The equation of state of the Hubbard model on a chain with hexagons, 7-rings and five sites per cell

Spin-½ electrons move on an infinite one-dimensional lattice with sites A, B, C, D and E in each cell. Each cell's bonds, with the far end's cell offset in brackets, are of four types:
  α: A–B, A–B(1)
  β: A–D, E–A(1)
  γ: C–D, C–E
  δ: D–E(1)
Coordination numbers are 4 for A, 2 for B and C, and 3 for D and E.

  H = −Σ_bonds t T_ij + Σ_sites U d_i,

with T_ij = Σ_σ (c†_iσ c_jσ + h.c.), n_i = n_i↑ + n_i↓ and d_i = n_i↑ n_i↓. Here t = 1 and U = 5. Let e(n) be the ground-state energy per site at n electrons per site. What do bounds on it prove about the chemical potential, the charge gap at n = 4/5 and phase separation?

Bounds are rounded outwards (lower ones down, upper ones up), and the lines' intercepts down. Percentages come from the printed numbers.

Lower bounds come from Anderson's argument. In a symmetry-averaged state equivalent terms have equal means, so one cell of H − μ Σ n_i has the same mean as any cluster operator h with the same total coefficient for each type of term. That mean is at least the lowest level of h over all particle numbers, or the sum of these if several clusters share h. The equivalent sites are D ~ E. The coefficients are optimized on the sites A0 C0 D0 E1 (I) and A0 B0 A1 B1 (II), and then on D0 A1 C1 D1 E1 A2 B2 E2, there with T_ij and S_i·S_j allowed on further pairs (S_i the spin at i), in 6 s a point. Sites are named by position, so B1 is site B of cell 1. Upper bounds are from matrix-product states of bond dimension up to 56. The gap between the two is given relative to the energy that the upper bound gains over uncorrelated sites, filled at random so as to minimize just the on-site terms.

At n = 4/5, with sites numbered from 1 as listed, the coefficients on four sites, at μ = 0.88, round to
  h on I = −2 T_13 − 2 T_23 − T_34 + 2.57 d_1 + 5 d_2 + 9.89 d_3 + 0.11 d_4 − 0.67 n_1 − 0.88 n_2 − 1.7 n_3 − 0.06 n_4.
  h on II = −0.56 T_12 − 0.9 T_14 − 0.54 T_34 + 2.04 d_1 + 0.39 d_3 + 1.05 d_2 + 3.95 d_4 − 0.17 n_1 − 0.04 n_3 − 0.18 n_2 − 0.7 n_4.
With 0, 1, 2, … electrons the lowest levels are about 0.00, −4.25, −6.63, −6.722, −6.728, −6.48, −4.22, 1.40, 10.95 on I; 0.00, −1.58, −2.47, −2.671, −2.671, −2.02, −1.03, 1.47, 5.25 on II. The proved minima give e ≥ [−6.7278 − 2.6713 + 0.88 × 4]/5 ≥ −1.176. A separate certificate, not shown, has less rounded coefficients, and its own minima over all particle numbers give −1.175.

The table's other lower bounds, including all those on 8 sites, come from separate certificates that are not shown. Unless stated otherwise, what follows uses the better lower bound in each row. Each certificate holds at every density, as a line of slope μ below e(n).
n | lower bound, 4 sites | lower bound, 8 sites | upper bound | uncorrelated sites | gap | the better bound's line
1/5 | −0.589 | −0.562 | −0.495 | 0 | 14% | −0.04 − 2.61n
2/5 | −1.043 | −0.891 | −0.763 | 0 | 17% | −0.445 − 1.116n
3/5 | −1.264 | −1.050 | −0.905 | 0 | 16% | −0.686 − 0.608n
4/5 | −1.175 | −1.037 | −0.892 | 0 | 16% | −1.457 + 0.524n
1 | −0.914 | −0.766 | −0.572 | 0 | 34% | −3.474 + 2.708n
6/5 | −0.175 | 0.007 | 0.177 | 1.000 | 21% | −5.321 + 4.44n
7/5 | 0.736 | 0.953 | 1.098 | 2.000 | 16% | −6.507 + 5.328n
8/5 | 1.957 | 2.094 | 2.167 | 3.000 | 8.8% | −8.684 + 6.736n
9/5 | 3.411 | 3.481 | 3.519 | 4.000 | 7.9% | −10.187 + 7.593n
Exactly, e(0) = 0 and e(2) = 5.

Since e is convex, its slopes on either side of n lie between those of any chords to a lower and a higher density. The best chords give:
  n = 1/5: μ ≥ (−0.562 − 0)/0.2 ≥ −2.81 and μ ≤ (−0.763 + 0.562)/0.2 ≤ −1.00
  n = 2/5: μ ≥ (−0.891 + 0.495)/0.2 ≥ −1.98 and μ ≤ (−0.905 + 0.891)/0.2 ≤ −0.07
  n = 3/5: μ ≥ (−1.050 + 0.495)/0.4 ≥ −1.39 and μ ≤ (−0.892 + 1.050)/0.2 ≤ 0.79
  n = 4/5: μ ≥ (−1.037 + 0.905)/0.2 ≥ −0.66 and μ ≤ (−0.572 + 1.037)/0.2 ≤ 2.33
  n = 1: μ ≥ (−0.766 + 0.892)/0.2 ≥ 0.63 and μ ≤ (1.098 + 0.766)/0.4 ≤ 4.66
  n = 6/5: μ ≥ (0.007 + 0.572)/0.2 ≥ 2.89 and μ ≤ (2.167 − 0.007)/0.4 ≤ 5.40
  n = 7/5: μ ≥ (0.953 − 0.177)/0.2 ≥ 3.88 and μ ≤ (2.167 − 0.953)/0.2 ≤ 6.07
  n = 8/5: μ ≥ (2.094 − 1.098)/0.2 ≥ 4.98 and μ ≤ (3.519 − 2.094)/0.2 ≤ 7.13
  n = 9/5: μ ≥ (3.481 − 2.167)/0.2 ≥ 6.57 and μ ≤ (5 − 3.481)/0.2 ≤ 7.60
The charge gap at n = 4/5, the jump of the slope, is at most 2.33 + 0.66 = 2.99. Chords cannot show that it is positive.

If two densities coexist, e is linear between them. That rules out these pairs, and any that enclose them:
  0 and 2/5: mixed with weights 1/2 and 1/2, they have energy at least −0.446, but e(1/5) ≤ −0.495;
  1/5 and 4/5: mixed with weights 2/3 and 1/3, they have energy at least −0.721, but e(2/5) ≤ −0.763;
  2/5 and 1: mixed with weights 1/3 and 2/3, they have energy at least −0.808, but e(4/5) ≤ −0.892;
  4/5 and 6/5: mixed with weights 1/2 and 1/2, they have energy at least −0.515, but e(1) ≤ −0.572;
  1 and 8/5: mixed with weights 1/3 and 2/3, they have energy at least 1.140, but e(7/5) ≤ 1.098;
  7/5 and 9/5: mixed with weights 1/2 and 1/2, they have energy at least 2.217, but e(8/5) ≤ 2.167;
  8/5 and 2: mixed with weights 1/2 and 1/2, they have energy at least 3.547, but e(9/5) ≤ 3.519.

At a given μ the density minimizes e − μn. A line a + sn and a trial value Φ of e − μn then require a + (s − μ)n ≤ Φ.
  At μ = −0.5 the state with n = 3/5 reaches −0.605, so n ≥ (−0.605 + 0.040)/(−2.61 + 0.5) ≥ 0.26 and n ≤ (−0.605 + 1.457)/(0.524 + 0.5) ≤ 0.84.
  At μ = 1.5 the state with n = 4/5 reaches −2.092, so n ≥ (−2.092 + 0.686)/(−0.608 − 1.5) ≥ 0.66 and n ≤ (−2.092 + 5.321)/(4.44 − 1.5) ≤ 1.10.
  At μ = 3.5 the state with n = 1 reaches −4.072, so n ≥ (−4.072 + 1.457)/(0.524 − 3.5) ≥ 0.87 and n ≤ (−4.072 + 5.321)/(4.44 − 3.5) ≤ 1.33.
  At μ = 5.5 the state with n = 8/5 reaches −6.633, so n ≥ (−6.633 + 5.321)/(4.44 − 5.5) ≥ 1.23 and n ≤ (−6.633 + 8.684)/(6.736 − 5.5) ≤ 1.66.